Frustration among twelve commuting Pauli strings on five qubits

Each site has a spin ½ with Pauli matrices X, Y, Z, and a string is a product of these. Using the relations among its commuting terms, find the lowest eigenvalue E₀ of
  (a) H = −2Y₁Z₂ − X₃Z₄ − 2X₃X₅ − Z₄X₅ − 2X₁Y₂X₃ − X₁Y₂Z₄ − Z₁X₂Z₄ − 2X₁Y₂X₅ − Z₁X₂X₅ + Y₁Z₂X₃Z₄ − Z₂Y₃Y₄Z₅ − Z₂Y₃X₄Y₅
  (b) H = X₁Z₂ − X₃Z₄ − X₃X₅ + Z₄X₅ − Y₁Y₂X₃ − Y₁Y₂Z₄ − Z₁X₂Z₄ − Y₁Y₂X₅ + X₁Z₂Z₄X₅ − X₁Z₃X₄Z₅ + X₁Y₃X₄Y₅ + Z₂Y₃Y₄Z₅
  (c) H = −Y₁X₂ − Z₃Y₄ − Z₃Y₅ − Y₄Y₅ + X₁Y₂Z₃ + Z₁Z₂Z₃ − X₁Y₂Y₄ − Z₁Z₂Y₄ − Z₁Z₂Y₅ + X₁Y₂Y₅ − X₂Y₃Z₄X₅ − X₂X₃X₄X₅
  (d) H = Z₁Z₂ − Z₃Y₄ + Z₃X₅ − Y₄X₅ + Y₁Y₂Z₃ + X₁X₂Z₃ + Y₁Y₂Y₄ − X₁X₂Y₄ + X₁X₂X₅ − Z₁Z₂Z₃X₅ − Z₁Y₃Z₄Y₅ − Z₂Y₃Z₄Y₅

(a) Give each string the sign that H favours: g₁ = Y₁Z₂, g₂ = X₃Z₄, g₃ = X₃X₅, g₄ = Z₄X₅, g₅ = X₁Y₂X₃, g₆ = X₁Y₂Z₄, g₇ = Z₁X₂Z₄, g₈ = X₁Y₂X₅, g₉ = Z₁X₂X₅, g₁₀ = −Y₁Z₂X₃Z₄, g₁₁ = Z₂Y₃Y₄Z₅, g₁₂ = Z₂Y₃X₄Y₅. With the projectors uₖ = (1 − gₖ)/2,
  H = −16 + 4u₁ + 2u₂ + 4u₃ + 2u₄ + 4u₅ + 2u₆ + 2u₇ + 4u₈ + 2u₉ + 2u₁₀ + 2u₁₁ + 2u₁₂.

Where a product is −1, at least one factor is −1. Among the frustrated products are
  g₁g₆g₇ = (−Z₁X₂Z₄)(Z₁X₂Z₄) = −1, so u₁ + u₆ + u₇ ≥ 1
  g₁g₈g₉ = (−Z₁X₂X₅)(Z₁X₂X₅) = −1, so u₁ + u₈ + u₉ ≥ 1
  g₄g₁₁g₁₂ = (−Z₂Y₃X₄Y₅)(Z₂Y₃X₄Y₅) = −1, so u₄ + u₁₁ + u₁₂ ≥ 1
With weights 2, 2 and 2 they add up to 4u₁ + 2u₄ + 2u₆ + 2u₇ + 2u₈ + 2u₉ + 2u₁₁ + 2u₁₂ ≥ 6. No coefficient exceeds H's, so E₀ ≥ −16 + 6 = −10.

The strings g₁, g₂, g₃, g₅ and g₁₁ are independent, so some state has g₁ = −1, g₂ = g₃ = g₅ = g₁₁ = 1. In it
  g₄ = g₂g₃ = 1
  g₆ = g₂g₅ = 1
  g₇ = −g₁g₂g₅ = 1
  g₈ = g₃g₅ = 1
  g₉ = −g₁g₃g₅ = 1
  g₁₀ = −g₁g₂ = 1
  g₁₂ = −g₂g₃g₁₁ = −1
It pays for g₁ and g₁₂, and has energy −16 + 4 + 2 = −10. The bounds meet, so E₀ = −10.

(b) Let g₁ = −X₁Z₂, g₂ = X₃Z₄, g₃ = X₃X₅, g₄ = −Z₄X₅, g₅ = Y₁Y₂X₃, g₆ = Y₁Y₂Z₄, g₇ = Z₁X₂Z₄, g₈ = Y₁Y₂X₅, g₉ = −X₁Z₂Z₄X₅, g₁₀ = X₁Z₃X₄Z₅, g₁₁ = −X₁Y₃X₄Y₅, g₁₂ = −Z₂Y₃Y₄Z₅. Then
  H = −12 + 2u₁ + 2u₂ + 2u₃ + 2u₄ + 2u₅ + 2u₆ + 2u₇ + 2u₈ + 2u₉ + 2u₁₀ + 2u₁₁ + 2u₁₂.

Among the frustrated products are
  g₁g₆g₇ = (−Z₁X₂Z₄)(Z₁X₂Z₄) = −1, so u₁ + u₆ + u₇ ≥ 1
  g₂g₃g₄ = (Z₄X₅)(−Z₄X₅) = −1, so u₂ + u₃ + u₄ ≥ 1
With weights 2 and 2 they add up to 2u₁ + 2u₂ + 2u₃ + 2u₄ + 2u₆ + 2u₇ ≥ 4, so E₀ ≥ −12 + 4 = −8.

The strings g₁, g₂, g₃, g₅ and g₁₀ are independent, so some state has g₁ = g₂ = g₃ = g₅ = g₁₀ = 1. In it
  g₄ = −g₂g₃ = −1
  g₆ = g₂g₅ = 1
  g₇ = −g₁g₂g₅ = −1
  g₈ = g₃g₅ = 1
  g₉ = g₁g₂g₃ = 1
  g₁₁ = g₃g₁₀ = 1
  g₁₂ = g₁g₂g₁₀ = 1
It pays for g₄ and g₇, and has energy −12 + 2 + 2 = −8. The bounds meet, so E₀ = −8.

(c) Let g₁ = Y₁X₂, g₂ = Z₃Y₄, g₃ = Z₃Y₅, g₄ = Y₄Y₅, g₅ = −X₁Y₂Z₃, g₆ = −Z₁Z₂Z₃, g₇ = X₁Y₂Y₄, g₈ = Z₁Z₂Y₄, g₉ = Z₁Z₂Y₅, g₁₀ = −X₁Y₂Y₅, g₁₁ = X₂Y₃Z₄X₅, g₁₂ = X₂X₃X₄X₅. Then
  H = −12 + 2u₁ + 2u₂ + 2u₃ + 2u₄ + 2u₅ + 2u₆ + 2u₇ + 2u₈ + 2u₉ + 2u₁₀ + 2u₁₁ + 2u₁₂.

Among the frustrated products are
  g₁g₉g₁₀ = (X₁Y₂Y₅)(−X₁Y₂Y₅) = −1, so u₁ + u₉ + u₁₀ ≥ 1
  g₂g₆g₈ = (−Z₁Z₂Y₄)(Z₁Z₂Y₄) = −1, so u₂ + u₆ + u₈ ≥ 1
  g₅g₇g₁₁g₁₂ = (−Z₃Y₄)(X₂Y₃Z₄X₅)(X₂X₃X₄X₅) = (−X₂X₃X₄X₅)(X₂X₃X₄X₅) = −1, so u₅ + u₇ + u₁₁ + u₁₂ ≥ 1
With weights 2, 2 and 2 they add up to 2u₁ + 2u₂ + 2u₅ + 2u₆ + 2u₇ + 2u₈ + 2u₉ + 2u₁₀ + 2u₁₁ + 2u₁₂ ≥ 6, so E₀ ≥ −12 + 6 = −6.

The strings g₁, g₂, g₃, g₅ and g₁₁ are independent, so some state has g₁ = g₂ = g₃ = g₅ = g₁₁ = 1. In it
  g₄ = g₂g₃ = 1
  g₆ = g₁g₅ = 1
  g₇ = −g₂g₅ = −1
  g₈ = −g₁g₂g₅ = −1
  g₉ = −g₁g₃g₅ = −1
  g₁₀ = g₃g₅ = 1
  g₁₂ = g₂g₁₁ = 1
It pays for g₇, g₈ and g₉, and has energy −12 + 2 + 2 + 2 = −6. The bounds meet, so E₀ = −6.

(d) Let g₁ = −Z₁Z₂, g₂ = Z₃Y₄, g₃ = −Z₃X₅, g₄ = Y₄X₅, g₅ = −Y₁Y₂Z₃, g₆ = −X₁X₂Z₃, g₇ = −Y₁Y₂Y₄, g₈ = X₁X₂Y₄, g₉ = −X₁X₂X₅, g₁₀ = Z₁Z₂Z₃X₅, g₁₁ = Z₁Y₃Z₄Y₅, g₁₂ = Z₂Y₃Z₄Y₅. Then
  H = −12 + 2u₁ + 2u₂ + 2u₃ + 2u₄ + 2u₅ + 2u₆ + 2u₇ + 2u₈ + 2u₉ + 2u₁₀ + 2u₁₁ + 2u₁₂.

Among the frustrated products are
  g₁g₁₁g₁₂ = (−Z₂Y₃Z₄Y₅)(Z₂Y₃Z₄Y₅) = −1, so u₁ + u₁₁ + u₁₂ ≥ 1
  g₂g₃g₄ = (−Y₄X₅)(Y₄X₅) = −1, so u₂ + u₃ + u₄ ≥ 1
  g₂g₆g₈ = (−X₁X₂Y₄)(X₁X₂Y₄) = −1, so u₂ + u₆ + u₈ ≥ 1
  g₃g₆g₉ = (X₁X₂X₅)(−X₁X₂X₅) = −1, so u₃ + u₆ + u₉ ≥ 1
  g₄g₈g₉ = (X₁X₂X₅)(−X₁X₂X₅) = −1, so u₄ + u₈ + u₉ ≥ 1
  g₅g₉g₁₀ = (−Z₁Z₂Z₃X₅)(Z₁Z₂Z₃X₅) = −1, so u₅ + u₉ + u₁₀ ≥ 1
  g₃g₇g₈g₁₀ = (Y₁Y₂Z₃Y₄X₅)(X₁X₂Y₄)(Z₁Z₂Z₃X₅) = (−Z₁Z₂Z₃X₅)(Z₁Z₂Z₃X₅) = −1, so u₃ + u₇ + u₈ + u₁₀ ≥ 1
  g₄g₆g₇g₁₀ = (−X₁X₂Z₃Y₄X₅)(−Y₁Y₂Y₄)(Z₁Z₂Z₃X₅) = (−Z₁Z₂Z₃X₅)(Z₁Z₂Z₃X₅) = −1, so u₄ + u₆ + u₇ + u₁₀ ≥ 1
  g₅g₆g₇g₈ = (−Z₁Z₂)(−Y₁Y₂Y₄)(X₁X₂Y₄) = (−X₁X₂Y₄)(X₁X₂Y₄) = −1, so u₅ + u₆ + u₇ + u₈ ≥ 1
With weights 2, 4/3, 2/3, 1/3, 1/3, 4/3, 1/3, 1/3 and 2/3 they add up to 2u₁ + 2u₂ + 2u₃ + 2u₄ + 2u₅ + 2u₆ + (4/3)u₇ + 2u₈ + 2u₉ + 2u₁₀ + 2u₁₁ + 2u₁₂ ≥ 22/3, so E₀ ≥ −12 + 22/3 = −14/3.

The strings g₁, g₂, g₃, g₅ and g₁₁ are independent, so some state has g₁ = g₂ = g₃ = g₅ = g₁₁ = 1. In it
  g₄ = −g₂g₃ = −1
  g₆ = g₁g₅ = 1
  g₇ = g₂g₅ = 1
  g₈ = −g₁g₂g₅ = −1
  g₉ = −g₁g₃g₅ = −1
  g₁₀ = g₁g₃ = 1
  g₁₂ = −g₁g₁₁ = −1
It pays for g₄, g₈, g₉ and g₁₂, and has energy −12 + 2 + 2 + 2 + 2 = −4. Every level is −12 plus an even integer, which lifts the lower bound to −4. The bounds meet, so E₀ = −4.